The mixture A₂₀B₆ in a two-dimensional trap, with Gaussian forces

20 bosons A of mass 1 and six bosons B of mass 1 move in ℝ², each with p²/2m + ½mx² (ħ = ω = 1). A pair at distance r has V = 0 for AA, V = −0.6 exp(−r²) for AB and V = 0 for BB. E is the ground-state energy.

Bounds, including those on the pairs' levels, are rounded outwards (lower ones down, upper ones up). The gap and percentages come from the printed numbers.

The total mass is 20 + 6 = 26. Post's identity makes H − 1 a sum of pair terms ½wp² + ½kr² + V, with k = mm′/26 and w = (m + m′)²/(26mm′). Bazley's projection certifies their levels.
pair | number | k | w | √(wk) | first order | level ≥
AA | 190 | 1/26 | 2/13 | 0.07692 | 0.0769 + 0 | 0.0769
AB | 120 | 1/26 | 2/13 | 0.07692 | 0.0769 − 0.2000 | −0.2396
BB | 15 | 1/26 | 2/13 | 0.07692 | 0.0769 + 0 | 0.0769
So E ≥ 1 + 190 × 0.0769 − 120 × 0.2396 + 15 × 0.0769 = −11.9875.

The internal kinetic energy of A₂₀ and B₆ can be reshared, since any normalized mix of pᵢ − P/N, pⱼ − P′/N′ and two species' relative momentum is conjugate to r, with P and P′ their total momenta. A share s from N bosons of total mass M gives like pairs w = 4s/M, and n unlike pairs √w = Σ√(s(N − 1)²/Mn) + √((M + M′)²/26MM′n). A gives 0.275 (was 10/13) to AA and 0.725 (was 3/13) to AB; B gives 0.967 (was 10/13) to AB and 0.033 (was 3/13) to BB (0.29 s to optimize).
pair | w, rounded down | √(wk) | first order | level ≥
AA | 0.275 × 1/5 ≥ 0.055000 | 0.04599 | 0.0460 + 0 | 0.0459
AB | [√(0.725 × 361/2400) + √(0.967 × 5/144) + √(13/7200)]² ≥ 0.30909 | 0.1090 | 0.1090 − 0.1565 | −0.1330
BB | 0.033 × 2/3 ≥ 0.022000 | 0.02909 | 0.0291 + 0 | 0.0290
Now E ≥ 1 + 190 × 0.0459 − 120 × 0.1330 + 15 × 0.0290 = −5.8040.

From above take exp(−½Σar²), with a = 0.0503 for AA, 0.118 for AB and 0.0621 for BB. A pair has ⟨r²⟩ = R and ⟨exp(−r²)⟩ = (1 + R)^(−1), where R is its resistance in a network of conductances a. Modes within A have stiffness 20 × 0.0503 + 6 × 0.118 = 1.714 and within B have stiffness 20 × 0.118 + 6 × 0.0621 = 2.7326. Energies are rounded up.
pair | R | (1/2)a(1/m + 1/m′) | (1/2)kR | ⟨V⟩ | all such pairs
AA | 2/1.714 ≈ 1.16686 | 0.05030 | 0.02244 | 0 | 13.82060
AB | (19/20)/1.714 + (5/6)/2.7326 + 1/14.16 ≈ 0.92984 | 0.11800 | 0.01789 | −0.31090 | −21.00120
BB | 2/2.7326 ≈ 0.7319 | 0.06210 | 0.01408 | 0 | 1.14270
With the centre of mass, E ≤ −5.0379.

So −5.8040 ≤ E ≤ −5.0379. The gap 0.7661 is 2.1% of the trial state's Σ|⟨V⟩| = 37.3, and resharing closed 89% of Post's. Gaussians of the unrounded widths overshoot the reshared levels by totals of 0.0204 for AA, 0.7435 for AB and 0.0017 for BB, leaving 0.0005 for the trial state's extra kinetic energy and rounding.

Changing only AB gives:
V for AB | A's share to AB | Post | reshared | upper
0.6 exp(−r²) | 0.21 | 37.284 | 37.293 | 43.600
−0.3 exp(−r²) | 0.534 | 9.828 | 11.726 | 12.159
−1.2 exp(−r²) | 0.877 | −63.060 | −47.481 | −46.584